Lattice gas on the two-sublattice bcc lattice, with V₁, V₂, V₂′, V₃, ε_A and ε_B

The infinite two-sublattice bcc lattice consists of the integer points (x, y, z) with all three coordinates even (type A) or all odd (type B), with metric R² = x² + y² + z². Each site has an occupation n = 0 or 1, and H = Σ V nᵢnⱼ, counting each pair once, with couplings labelled by symmetry class. A particle also costs ε_A on type A and ε_B on type B.

class | R² | example | pairs per site
1 | 3 | (0,0,0) to (1,1,1), A–B | 4
2 | 4 | (0,0,0) to (2,0,0), A–A | 3/2
2′ | 4 | (−1,1,1) to (1,1,1), B–B | 3/2
3 | 8 | (0,0,0) to (2,2,0), A–A | 3

Bound the least energy per site E₀ at each density θ from 0 to 1, for (V₁, V₂, V₂′, V₃, ε_A, ε_B) = (20, 3, 8, 4, 13, 0), (4, −1, 1, 1, 0, 4) and (6, 1, 3, 1, 2, 0).

With spatial averages θ = ⟨n⟩ and P = ⟨nᵢnⱼ⟩, the energy per site is E = 4V₁P₁ + (3/2)V₂P₂ + (3/2)V₂′P₂′ + 3V₃P₃ + (1/2)ε_A θ_A + (1/2)ε_B θ_B. An inequality that holds in every state of a small cluster can be averaged over all the cluster's symmetry images. That makes it a linear constraint on these moments in any configuration, periodic or not. Below, a, b, c, … are the values on a cluster's sites, in order, and brackets give the classes of their pairs. Coexisting domains of two structures attain the chord between their points (θ, E). Kanamori's method proves a chord to be E₀ by writing E minus the chord as a sum of nonnegative terms. Overall θ = (θ_A + θ_B)/2.

For (20, 3, 8, 4, 13, 0), E = (13/2)θ_A + 80P₁ + (9/2)P₂ + 12P₂′ + 12P₃. A search of periodic cells suggests these structures, with moments (θ_A, θ_B, P₁, P₂, P₂′, P₃):
I: the empty lattice; (0, 0, 0, 0, 0, 0); θ = 0, E = 0
II: particles only where x + y + z ≡ 1 mod 4 (4-site cell, space group Fm-3m); (0, 1/2, 0, 0, 0, 0); θ = 1/4, E = 0
III: vacancies on type A and particles on type B; (0, 1, 0, 0, 1, 0); θ = 1/2, E = 12
IV: vacancies only at (0,0,0), (2,0,0), (0,0,2), with periods (2,2,2), (2,−2,2), (−2,2,2) (8-site cell, space group Im-3m); (1/4, 1, 1/4, 0, 1, 0); θ = 5/8, E = 269/8
V: vacancies only at (0,0,0), with periods (2,0,0), (0,2,2), (0,2,−2) (4-site cell, space group P4/mmm); (1/2, 1, 1/2, 1/6, 1, 1/6); θ = 3/4, E = 58
VI: vacancies only at (0,0,0), with periods (2,2,2), (2,−2,2), (−2,2,2) (8-site cell, space group Im-3m); (3/4, 1, 3/4, 1/2, 1, 1/2); θ = 7/8, E = 681/8
VII: the full lattice; (1, 1, 1, 1, 1, 1); θ = 1, E = 115

Chord I–II is exact, as E = (13/2)θ_A + 80P₁ + (9/2)P₂ + 12P₂′ + 12P₃ ≥ 0.
On the right triangle a (0,0,0), b (2,0,0), c (0,2,0) [types AAA; ab, ac in class 2; bc in 3], the integer N = b+c−a has ⟨N⟩ = θ_A and ⟨N²⟩ = 3θ_A − 4P₂ + 2P₃, so N(N−1) ≥ 0 gives L₁ = θ_A − 2P₂ + P₃ ≥ 0.
On the tetrahedron a (0,0,0), b (2,0,0), c (1,−1,1), d (1,1,1) [types AABB; ac, ad, bc, bd in 1; ab in 2; cd in 2′], N = a+b+c+d has ⟨N⟩ = 2θ_A + 2θ_B and ⟨N²⟩ = 2θ_A + 2θ_B + 8P₁ + 2P₂ + 2P₂′, so (N−1)(N−2) ≥ 0 gives L₂ = 1 − 2θ_A − 2θ_B + 4P₁ + P₂ + P₂′ ≥ 0.
Chord II–III is exact, as E − (48θ − 12) = (15/4)L₁ + 12L₂ + (11/4)θ_A + 32P₁ + (33/4)P₃ ≥ 0.
On (0,0,0), (1,1,1) [types AB; in class 1], L₃ = ⟨(1−a)(1−b)⟩ = 1 − θ_A − θ_B + P₁ ≥ 0.
On (−1,1,1), (1,1,1) [types BB; in class 2′], L₄ = ⟨(1−a)(1−b)⟩ = 1 − 2θ_B + P₂′ ≥ 0.
On (0,0,0), (2,2,0), (1,1,1) [types AAB; ac, bc in 1; ab in 3], (a+b+c−1)(a+b+c−2) ≥ 0 gives L₅ = 1 − 2θ_A − θ_B + 2P₁ + P₃ ≥ 0.
On the sites of L₂, N = a+b+c+d has ⟨N⟩ = 2θ_A + 2θ_B and ⟨N²⟩ = 2θ_A + 2θ_B + 8P₁ + 2P₂ + 2P₂′, so (N−2)(N−3) ≥ 0 gives L₆ = 3 − 4θ_A − 4θ_B + 4P₁ + P₂ + P₂′ ≥ 0.
Chord III–IV is exact, as E − (173θ − 149/2) = 45L₃ + (15/2)L₄ + (17/2)L₅ + (9/2)L₆ + (7/2)P₃ ≥ 0.
On a (0,0,0), b (2,0,0), c (0,2,0), d (2,2,0), e (1,1,1) [types AAAAB; ae, be, ce, de in 1; ab, ac, bd, cd in 2; ad, bc in 3], N = a+b+c+d+e has ⟨N⟩ = 4θ_A + θ_B and ⟨N²⟩ = 4θ_A + θ_B + 8P₁ + 8P₂ + 4P₃, so (N−2)(N−3) ≥ 0 gives L₇ = 3 − 8θ_A − 2θ_B + 4P₁ + 4P₂ + 2P₃ ≥ 0.
On the centred tetrahedron a (0,0,0), b (2,2,0), c (1,1,1), d (2,0,2), e (0,2,2) [types AABAA; ac, bc, cd, ce in 1; ab, ad, ae, bd, be, de in 3], N = a+b+2c+d+e has ⟨N⟩ = 4θ_A + 2θ_B and ⟨N²⟩ = 4θ_A + 4θ_B + 16P₁ + 12P₃, so (N−3)(N−4) ≥ 0 gives L₈ = 6 − 12θ_A − 5θ_B + 8P₁ + 6P₃ ≥ 0.
Chord IV–V is exact, as E − (195θ − 353/4) = (125/2)L₃ + 12L₄ + (9/8)L₇ + (13/8)L₈ + (5/8)(1 − θ_B) ≥ 0.
On the regular tetrahedron a (0,0,0), b (2,2,0), c (2,0,2), d (0,2,2) [types AAAA; all pairs in class 3], N = a+b+c+d has ⟨N⟩ = 4θ_A and ⟨N²⟩ = 4θ_A + 12P₃, so (N−2)(N−3) ≥ 0 gives L₉ = 3 − 8θ_A + 6P₃ ≥ 0.
On the square a (0,0,0), b (2,0,0), c (0,2,0), d (2,2,0) [types AAAA; ab, ac, bd, cd in 2; ad, bc in 3], N = a+b+c+d has ⟨N⟩ = 4θ_A and ⟨N²⟩ = 4θ_A + 8P₂ + 4P₃, so (N−2)(N−3) ≥ 0 gives L₁₀ = 3 − 8θ_A + 4P₂ + 2P₃ ≥ 0.
Chord V–VI is exact, as E − (217θ − 419/4) = 80L₃ + 12L₄ + (13/8)L₉ + (9/8)L₁₀ + (9/2)(1 − θ_B) ≥ 0.
On (0,0,0), (2,2,0) [types AA; in class 3], L₁₁ = ⟨(1−a)(1−b)⟩ = 1 − 2θ_A + P₃ ≥ 0.
On (0,0,0), (2,0,0) [types AA; in class 2], L₁₂ = ⟨(1−a)(1−b)⟩ = 1 − 2θ_A + P₂ ≥ 0.
Chord VI–VII is exact, as E − (239θ − 124) = 80L₃ + 12L₄ + 12L₁₁ + (9/2)L₁₂ + (31/2)(1 − θ_B) ≥ 0.

So at chemical potential μ the ground state has θ = 1/4 for 0 < μ < 48, θ = 1/2 for 48 < μ < 173, θ = 5/8 for 173 < μ < 195, θ = 3/4 for 195 < μ < 217 and θ = 7/8 for 217 < μ < 239. A linear program at fixed θ also bounds E₀, starting from the range that the one-site moments leave each term alone (Fréchet's inequalities). The table gives its bound at the θ of II, III, IV, V and VI as larger clusters are admitted, and the worst gap there, relative to the 147/8 by which III beats a random arrangement with the same θ, which has E = 243/8.

θ | 1/4 | 1/2 | 5/8 | 3/4 | 7/8 | gap
each term alone (Fréchet) | 0 | 13/4 | 117/4 | 221/4 | 681/8 | 48%
plus L on ≤ 3 sites | 0 | 37/4 | 129/4 | 221/4 | 681/8 | 15%
plus L on ≤ 4 sites | 0 | 12 | 269/8 | 58 | 681/8 | 0
plus L on ≤ 5 sites | 0 | 12 | 269/8 | 58 | 681/8 | 0

For (4, −1, 1, 1, 0, 4), E = 2θ_B + 16P₁ − (3/2)P₂ + (3/2)P₂′ + 3P₃. The candidates are:
I: θ = 0, E = 0
VIII: particles only at (0,0,0), with periods (2,0,0), (0,4,0), (0,0,4) (8-site cell, space group P4/mmm); (1/4, 0, 0, 1/12, 0, 0); θ = 1/8, E = −1/8
IX: particles only where z ≡ 0 mod 4 (4-site cell, space group P4/mmm); (1/2, 0, 0, 1/3, 0, 1/6); θ = 1/4, E = 0
X: particles only at (0,0,0), (0,2,0), (0,2,2), with periods (2,0,0), (0,4,0), (0,0,4) (8-site cell, space group P4/mmm); (3/4, 0, 0, 7/12, 0, 1/2); θ = 3/8, E = 5/8
XI: particles on type A and vacancies on type B; (1, 0, 0, 1, 0, 1); θ = 1/2, E = 3/2
XII: vacancies only where x + y + z ≡ 1 mod 4 (4-site cell, space group Fm-3m); (1, 1/2, 1/2, 1, 0, 1); θ = 3/4, E = 21/2
VII: θ = 1, E = 21

On the tetrahedron a (0,0,0), b (2,0,0), c (0,2,0), d (0,0,2) [types AAAA; ab, ac, ad in 2; bc, bd, cd in 3], N = b+c+d−a has ⟨N⟩ = 2θ_A and ⟨N²⟩ = 4θ_A − 6P₂ + 6P₃, so N(N−1) ≥ 0 gives L₁₃ = θ_A − 3P₂ + 3P₃ ≥ 0.
Chord I–VIII is exact, as E + θ = (1/2)L₁₃ + (5/2)θ_B + 16P₁ + (3/2)P₂′ + (3/2)P₃ ≥ 0.
On the sites of L₉, N = a+b+c+d has ⟨N⟩ = 4θ_A and ⟨N²⟩ = 4θ_A + 12P₃, so (N−1)(N−2) ≥ 0 gives L₁₄ = 1 − 4θ_A + 6P₃ ≥ 0.
Chord VIII–IX is exact, as E − (θ − 1/4) = (1/2)L₁₃ + (1/4)L₁₄ + (3/2)θ_B + 16P₁ + (3/2)P₂′ ≥ 0.
On a (0,0,0), b (2,0,0), c (0,2,0), d (1,1,1), e (0,0,2) [types AAABA; ad, bd, cd, de in 1; ab, ac, ae in 2; bc, be, ce in 3], N = b+c+d+e−a has ⟨N⟩ = 2θ_A + θ_B and ⟨N²⟩ = 4θ_A + θ_B + 4P₁ − 6P₂ + 6P₃, so (N−1)(N−2) ≥ 0 gives L₁₅ = 1 − θ_A − θ_B + 2P₁ − 3P₂ + 3P₃ ≥ 0.
Chord IX–X is exact, as E − (5θ − 5/4) = (1/4)L₉ + (1/2)L₁₅ + 15P₁ + (3/2)P₂′ ≥ 0.
Chord X–XI is exact, as E − (7θ − 2) = L₅ + (1/2)L₁₁ + (1/2)L₁₅ + 13P₁ + (3/2)P₂′ ≥ 0.
Chord XI–XII is exact, as E − (36θ − 33/2) = (4/3)L₁ + (34/3)L₃ + (7/6)L₆ + (5/3)L₁₁ + (1/3)P₂′ ≥ 0.
Chord XII–VII is exact, as E − (42θ − 21) = (1/3)L₁ + 16L₃ + (3/2)L₄ + (8/3)L₁₁ + (5/6)(1 − P₂) ≥ 0.
So θ = 1/8 for −1 < μ < 1, θ = 1/4 for 1 < μ < 5, θ = 3/8 for 5 < μ < 7, θ = 1/2 for 7 < μ < 36 and θ = 3/4 for 36 < μ < 42.

For (6, 1, 3, 1, 2, 0), E = θ_A + 24P₁ + (3/2)P₂ + (9/2)P₂′ + 3P₃. The candidates are:
I: θ = 0, E = 0
II: θ = 1/4, E = 0
III: θ = 1/2, E = 9/2
IV: θ = 5/8, E = 43/4
XII: θ = 3/4, E = 35/2
VI: θ = 7/8, E = 51/2
VII: θ = 1, E = 34

Chord I–II is exact, as E = θ_A + 24P₁ + (3/2)P₂ + (9/2)P₂′ + 3P₃ ≥ 0.
Chord II–III is exact, as E − (18θ − 9/2) = (9/2)L₂ + L₁₃ + 6P₁ ≥ 0.
On the rhombus a (1,1,−1), b (0,0,0), c (2,2,0), d (1,1,1) [types BAAB; ab, ac, bd, cd in 1; ad in 2′; bc in 3], N = a+b+c+d has ⟨N⟩ = 2θ_A + 2θ_B and ⟨N²⟩ = 2θ_A + 2θ_B + 8P₁ + 2P₂′ + 2P₃, so (N−2)(N−3) ≥ 0 gives L₁₆ = 3 − 4θ_A − 4θ_B + 4P₁ + P₂′ + P₃ ≥ 0.
Chord III–IV is exact, as E − (50θ − 41/2) = 8L₃ + L₄ + L₅ + (3/2)L₆ + 2L₁₆ ≥ 0.
On a (1,1,−1), b (0,0,0), c (2,0,0), d (0,2,0), e (1,−1,1), f (−1,1,1), g (1,1,1), k (0,0,2) [types BAAABBBA], add these lines, whose means follow the arrows:
  −5(c + d + k) − 6b → −21θ_A
  −3(a + e + f) − 8g → −17θ_B
  2(bg + cg + dg + gk) + ab + ac + ad + be + bf + ce + df + ek + fk → 17P₁
  bc + bd + bk → 3P₂
  ag + eg + fg → 3P₂′
  cd + ck + dk → 3P₃
Over 2⁸ states the least sum is −15, so L₁₇ = 15 − 21θ_A − 17θ_B + 17P₁ + 3P₂ + 3P₂′ + 3P₃ ≥ 0.
Chord IV–XII is exact, as E − (54θ − 23) = (19/2)L₃ + (3/2)L₄ + (3/2)L₁₆ + (1/2)L₁₇ ≥ 0.
On a (0,0,0), b (2,0,0), c (0,2,0), d (−1,−1,1), e (1,−1,1), f (−1,1,1), g (1,1,1), k (0,0,2) [types AAABBBBA], add:
  −5(a + k) − 6(b + c) → −22θ_A
  2d − 5(e + f) − 6g → −14θ_B
  2(bg + cg) + ae + af + ag + be + cf + ek + fk + gk → 12P₁
  ab + ac + ak → 3P₂
  eg + fg → 2P₂′
  2bc + bk + ck → 4P₃
  ef − dg → 0, in a further class 3′, with R² = 8
  bf + ce − (bd + cd) → 0, in a further class 4, with R² = 11
Over 2⁸ states the least sum is −16, so L₁₈ = 16 − 22θ_A − 14θ_B + 12P₁ + 3P₂ + 2P₂′ + 4P₃ ≥ 0.
Chord XII–VI is exact, as E − (64θ − 61/2) = 18L₃ + (7/2)L₄ + L₁₁ + (1/2)L₁₈ ≥ 0.
Chord VI–VII is exact, as E − (68θ − 34) = 24L₃ + (9/2)L₄ + 3L₁₁ + (3/2)L₁₂ + (1 − θ_B) ≥ 0.
So θ = 1/4 for 0 < μ < 18, θ = 1/2 for 18 < μ < 50, θ = 5/8 for 50 < μ < 54, θ = 3/4 for 54 < μ < 64 and θ = 7/8 for 64 < μ < 68.

The searches whose results were kept took 0.9 s.